Two-dimensional He⁺ in a harmonic well, odd in x and z: finding a lower bound with a short, complete proof

An electron moves in the xz plane at distance r from a charge 2 fixed at the origin, and at distance ρ from the z axis. A harmonic trap centred on the origin has frequency 0.15 along z and 0 across. E is the lowest level that is odd in x and z. In atomic units
  H = −∇²/2 + V, with V = 9z²/800 − 2/r.
A large variational calculation gives a computed E, which guides the searches but is not used in the proofs. The task is to prove a lower bound without a basis set, and to find an upper bound.

The configurations are 0 ≤ ρ ≤ r, and V = −2/r + 9r²/800 − 9ρ²/800. The lowest state is unique and has no nodes beyond those that its symmetry forces, so it is χ times a function of r and ρ², where χ = xz. As ∇²χ = 0, ∇²(χf) = χΔf, where Δf = ∇²f + 2∇χ·∇f/χ. Then, off the axis,
  |∇r|² = 1, |∇ρ|² = 1, ∇r·∇ρ = ρ/r, Δr = 5/r, Δρ = 2/ρ.

The local energy of φ = χ exp(−S) is
  W = Hφ/φ = V + ΔS/2 − |∇S|²/2.
For any state ψ of this form, integration by parts gives ⟨ψ|H − W|ψ⟩ = ∫|∇ψ − ψ∇φ/φ|²/2 ≥ 0, so E ≥ inf W (Barta's inequality). Here S must be finite inside the region. It may have cusps, but no kink across a line, which would add a delta function to W. To be checked by hand, the proof must be short, so allow at most 20 terms in the numerator of W minus a constant, as one fraction in r and ρ. Limits are for ε → 0⁺. Proved bounds are rounded outwards, the window comes from the printed bounds, and its percentage is rounded up.

A beam search adds simple terms to S one at a time, within that limit, with constants sized from the variational calculation. At each step it keeps up to three forms of S, judged by their gap to the computed E and the length of the numerator, and in all it tries about 90. The steps below retrace the start of the winning form, and show in hindsight that all but the last fall short of the final bound. Each new term is compared with others that are picked afterwards, from those that do clearly worse, or from the best few of those that are too long for the search.

Start with S = αr, for which
  W = (5α − 4)/(2r) − α²/2 + 9r²/800 − 9ρ²/800.
A search over simple configurations finds a few that bound inf W from above.
  At r = ε, ρ = ε (at the origin, perpendicular to the axis), εW tends to C₁ = 5α/2 − 2, which must not be negative.
  At r = 1/ε, ρ = 1/ε (far away, perpendicular to the axis), W tends to W₁ = −α²/2.
So inf W ≤ W₁ + C₁/3 = −α²/2 + 5α/6 − 2/3 = −23/72 − (6α − 5)²/72. Whatever the coefficients, that is at most −0.319.

Some candidates for a term βf, with all the coefficients optimized (computed):
  f | terms in the numerator | best β | inf W
  ρ⁶/r⁵ | 9 | −0.023 | −0.318
  ρ²/(5 + r) | 16 | −0.11 | −0.292
  r² − ρ² | 6 | 0.020 | −0.275
  ρ⁴/(5 + r)² | 27 | no gain (meaning under about 1% of what is left to gain)
The winning form has f = r² − ρ², for which Δf = 6, so that S = αr + β(r² − ρ²).
The winning form has two more terms, (r² − ρ²)/(5 + r) and ln(5 + r), which raise inf W to about −0.2534 (computed). But no short proof is found beyond this step, so stop here.
This step's optimum has α ≈ 0.821 and β ≈ 0.0205. To leave room to round the coefficients, aim for E ≥ −0.28.

Round the coefficients to fractions one at a time, optimizing the rest again. Repeat with larger denominators, and keep the shortest proof found. With S = 41r/50 + (r² − ρ²)/50,
  ∂S/∂r = 41/50 + r/25
  ∂S/∂ρ = −ρ/25
  ΔS = 41/(10r) + 3/25
Multiply W + 0.28 by D = 20000r, which is positive, one part at a time:
  D(V + 0.28) = −40000 + 5600r + 225r³ − 225rρ²
  DΔS/2 = 41000 + 1200r
  D|∇S|²/2 = 4r(41 + 2r)² − 16ρ²(41 + 2r) + 16rρ²
    = 6724r + 656r² − 656ρ² + 16r³ − 16rρ²
  N = D(W + 0.28) = 1000 + 76r − 656r² + 656ρ² + 209r³ − 209rρ²
Put ρ = rv, with r ≥ 0 and 0 ≤ v ≤ 1. Then
  N = 1000 + 76r − 656r² + 209r³ + 656r²v² − 209r³v² = (1 − v²)(2 − r)²(6 + 209r) + 58(1 − v²)(7 − 3r)²/3 + 86/3 + 76r + 2914v²/3
In the final forms, every term is a product of squares and of factors that are nonnegative in the allowed ranges, so W ≥ −0.28 everywhere, and E ≥ −0.28.

For an upper bound, try ψ = χP exp(−S), with S = αr and P a polynomial. With the parameters optimized (computed), a constant polynomial gives −0.2434.
For one more term in it, eight candidates are tried. The best, and a few of those that do clearly worse, would give:
  r² − ρ²: −0.2490
  ρ²: −0.2456
  ρ⁴: −0.2436
  r³: −0.2455
Keep r² − ρ².

Take S = 6r/7 and P = 51 − (r² − ρ²). By the variational principle E ≤ ⟨WP² + |∇P|²/2⟩/⟨P²⟩, where ⟨X⟩ is the mean of X with weight |χ|² exp(−2S). Here
  W = V + ΔS/2 − |∇S|²/2 = 1/(7r) − 18/49 + 9r²/800 − 9ρ²/800
  P² = 2601 − 102r² + 102ρ² + r⁴ − 2r²ρ² + ρ⁴
  |∇P|²/2 = 2r² − 2ρ²
Averaged over directions with weight |χ|², ρ² → r²/2, ρ⁴ → 5r⁴/16 and ρ⁶ → 7r⁶/32. The radial integral has the weight r⁵, with r from 0 to ∞. Every integrand is then a polynomial times an exponential, and ∫rⁿ exp(−kr) = n!/kⁿ⁺¹.
With the exact means, ⟨P²⟩ ≈ 1981.5 and ⟨WP² + |∇P|²/2⟩ ≈ −492.96, which proves E ≤ −0.2487.

Together, −0.28 ≤ E ≤ −0.2487, a window of 0.0313. The continuum for this symmetry starts at 0.225, so the state is bound, and the window is at most 6.7% of its binding energy.